Effective mass along ∇x from the ground state's density, in a square lattice with plane group p4gm

In the infinite continuum, H = −∇² + (∇²√ρ)/√ρ has ground state √ρ, where

ρ = 1 + 0.35 C₁ − 0.25 C₂ + 0.5 C₃ + 0.5 C₄
C₁ = cos x cos y
C₂ = cos 2x + cos 2y
C₃ = sin 2x sin y − sin x sin 2y
C₄ = cos 2x cos 2y

For small k along ∇x the lowest band is φ|k|². Bound φ = m/m*, which is also a mean-field condensate's superfluid fraction at this density.

Bounds are rounded outwards (lower ones down, upper ones up). Percentages come from the printed numbers.

For periodic u, the state √ρ exp(iκ(x + u)) has energy κ²J, where J = ⟨ρ|∇(x + u)|²⟩ is a mean over the cell. The best u is exact to order κ², so φ = min J. Subdividing the cell proves 0.08 ≤ ρ ≤ 2.27, so φ ≥ 0.08. By Cauchy–Schwarz, any conserved current also gives a lower bound. A uniform one gives φ ≥ 1/⟨1/ρ⟩ ≥ 0.61, and straight streamlines (Leggett) the mean of each line's harmonic mean, φ ≥ 0.63. At fixed x, ρ averages to 1 − 0.25 cos 2x, so the best u(x) gives the harmonic mean of that, φ ≤ 0.97.

Any u has a residual r = ∇·ρ∇(x + u), and correcting it would lower J by exactly ⟨r (−∇·ρ∇)⁻¹ r⟩. Replacing ρ there by its extremes puts the minimum between J − R/0.08 and J − R/2.27, where R = ⟨r (−∇²)⁻¹ r⟩. These 20 waves are needed, with −∇²f = tf:

wave | t | mean square
f₁ = sin x cos y | 2 | 1/4
f₂ = sin 2x | 4 | 1/2
f₃ = cos 2x sin y | 5 | 1/4
f₄ = cos x sin 2y | 5 | 1/4
f₅ = sin 2x cos 2y | 8 | 1/4
f₆ = sin y | 1 | 1/2
f₇ = sin 3y | 9 | 1/2
f₈ = sin 3x cos y | 10 | 1/4
f₉ = sin x cos 3y | 10 | 1/4
f₁₀ = cos 3x sin 2y | 13 | 1/4
f₁₁ = cos 2x sin 3y | 13 | 1/4
f₁₂ = sin 4x | 16 | 1/2
f₁₃ = cos 4x sin y | 17 | 1/4
f₁₄ = cos x sin 4y | 17 | 1/4
f₁₅ = sin 3x cos 3y | 18 | 1/4
f₁₆ = sin 4x cos 2y | 20 | 1/4
f₁₇ = sin 2x cos 4y | 20 | 1/4
f₁₈ = cos 4x sin 3y | 25 | 1/4
f₁₉ = cos 3x sin 4y | 25 | 1/4
f₂₀ = sin 4x cos 4y | 32 | 1/4

∇x·∇C₁ = −f₁, ∇x·∇C₂ = −2 f₂, ∇x·∇C₃ = 2 f₃ − f₄ and ∇x·∇C₄ = −2 f₅. So u = 0 has r = −0.35 f₁ + 0.5 f₂ + f₃ − 0.5 f₄ − f₅ and R = 0.35²×(1/4)/2 + 0.5²×(1/2)/4 + 1²×(1/4)/5 + 0.5²×(1/4)/5 + 1²×(1/4)/8 ≈ 0.1403, giving −0.76 ≤ φ ≤ 0.94, which gains nothing from below. Next vary u in f₁, f₂, f₃ and f₅.

−∇·(C₁∇f₁) = (1/2) f₂ + f₅
−∇·(C₂∇f₁) = 2 f₈ + 2 f₉
−∇·(C₃∇f₁) = (1/4) f₃ + (1/4) f₄ + (1/4) f₆ − (3/4) f₇ − (5/4) f₁₀ + (5/4) f₁₁
−∇·(C₄∇f₁) = (1/2) f₁ + (1/2) f₈ − (1/2) f₉ + (3/2) f₁₅
−∇·(C₁∇f₂) = f₁ + 3 f₈
−∇·(C₂∇f₂) = 4 f₅ + 4 f₁₂
−∇·(C₃∇f₂) = −f₄ + 3 f₁₀ − 4 f₁₃
−∇·(C₄∇f₂) = 4 f₁₆
−∇·(C₁∇f₃) = f₄ + 2 f₁₀
−∇·(C₂∇f₃) = −(3/2) f₃ + (1/2) f₆ + (7/2) f₁₁ + (9/2) f₁₃
−∇·(C₃∇f₃) = (1/4) f₁ − (5/4) f₈ − (5/4) f₉ + 2 f₁₂ + (9/4) f₁₅ − (5/2) f₁₆
−∇·(C₄∇f₃) = (1/4) f₆ + (3/4) f₇ − (7/4) f₁₃ + (11/4) f₁₈
−∇·(C₁∇f₅) = f₁ + 2 f₈ + 2 f₉ + 3 f₁₅
−∇·(C₂∇f₅) = 2 f₂ + 6 f₁₆ + 6 f₁₇
−∇·(C₃∇f₅) = −(1/2) f₆ + (3/2) f₇ + (5/2) f₁₃ − (5/2) f₁₄ − (7/2) f₁₈ + (7/2) f₁₉
−∇·(C₄∇f₅) = 2 f₁₂ + 4 f₂₀

With coefficients c₁, c₂, c₃ and c₅, J = 1 + 0.175 c₁ − 0.5 c₂ − 0.5 c₃ + 0.5 c₅ + 0.5625 c₁² + 0.175 c₁c₂ + 0.0625 c₁c₃ + 0.175 c₁c₅ + 2 c₂² − 0.5 c₂c₅ + 1.34375 c₃² + 2 c₅². Near its minimum, u = −0.17 f₁ + 0.12 f₂ + 0.19 f₃ − 0.1 f₅ has J ≈ 0.882 and
r = 0.00175 f₁ − 0.00025 f₂ − 0.48525 f₄ − 0.0205 f₅ − 0.00375 f₆ − 0.06 f₇ + 0.02025 f₈ + 0.06125 f₉ − 0.41925 f₁₀ + 0.2725 f₁₁ + 0.03 f₁₂ + 0.745 f₁₃ − 0.125 f₁₄ + 0.01875 f₁₅ − 0.1525 f₁₆ − 0.15 f₁₇ − 0.43625 f₁₈ + 0.175 f₁₉ + 0.2 f₂₀.
Then R ≈ 0.0284 (its largest parts being 41% from f₄, 29% from f₁₃ and 12% from f₁₀), so 0.52 ≤ φ ≤ 0.87. The best u has the symmetry of ∇x·∇ρ, and all such waves up to a cutoff give:

symmetrized waves in u | J ≤ | φ ≥ | φ ≤ | width/(1 − φ) | time
6 with t ≤ 8 | 0.87 | 0.62 | 0.87 | 156% | 0.9 ms
14 with t ≤ 17 | 0.851 | 0.773 | 0.848 | 47% | 0.9 ms
32 with t ≤ 40 | 0.845 | 0.815 | 0.844 | 18% | 4 ms
71 with t ≤ 89 | 0.8408 | 0.8367 | 0.8407 | 2.5% | 1 ms
158 with t ≤ 200 | 0.84024 | 0.83992 | 0.84023 | 0.19% | 2 ms
351 with t ≤ 445 | 0.840175 | 0.840163 | 0.840174 | 0.0069% | 7 ms

So 1.190229 ≤ m*/m ≤ 1.190246. Second order in ρ − 1 gives 1 − 0.1403, which is provably too high, by about 12% of 1 − φ.

Changing the modulation gives:

ρ | second order | certified φ
1 + 0.175 C₁ − 0.125 C₂ + 0.25 C₃ + 0.25 C₄ | 0.965 | [0.964, 0.965]
1 − 0.175 C₁ + 0.125 C₂ − 0.25 C₃ − 0.25 C₄ | 0.965 | [0.961, 0.962]
1 − 0.25 C₂ + 0.5 C₃ + 0.5 C₄ | 0.875 | [0.868, 0.869]
1 + 0.35 C₁ + 0.5 C₃ + 0.5 C₄ | 0.891 | [0.869, 0.870]
1 + 0.35 C₁ − 0.25 C₂ + 0.5 C₄ | 0.922 | [0.925, 0.926]
1 + 0.35 C₁ − 0.25 C₂ + 0.5 C₃ | 0.891 | [0.851, 0.852]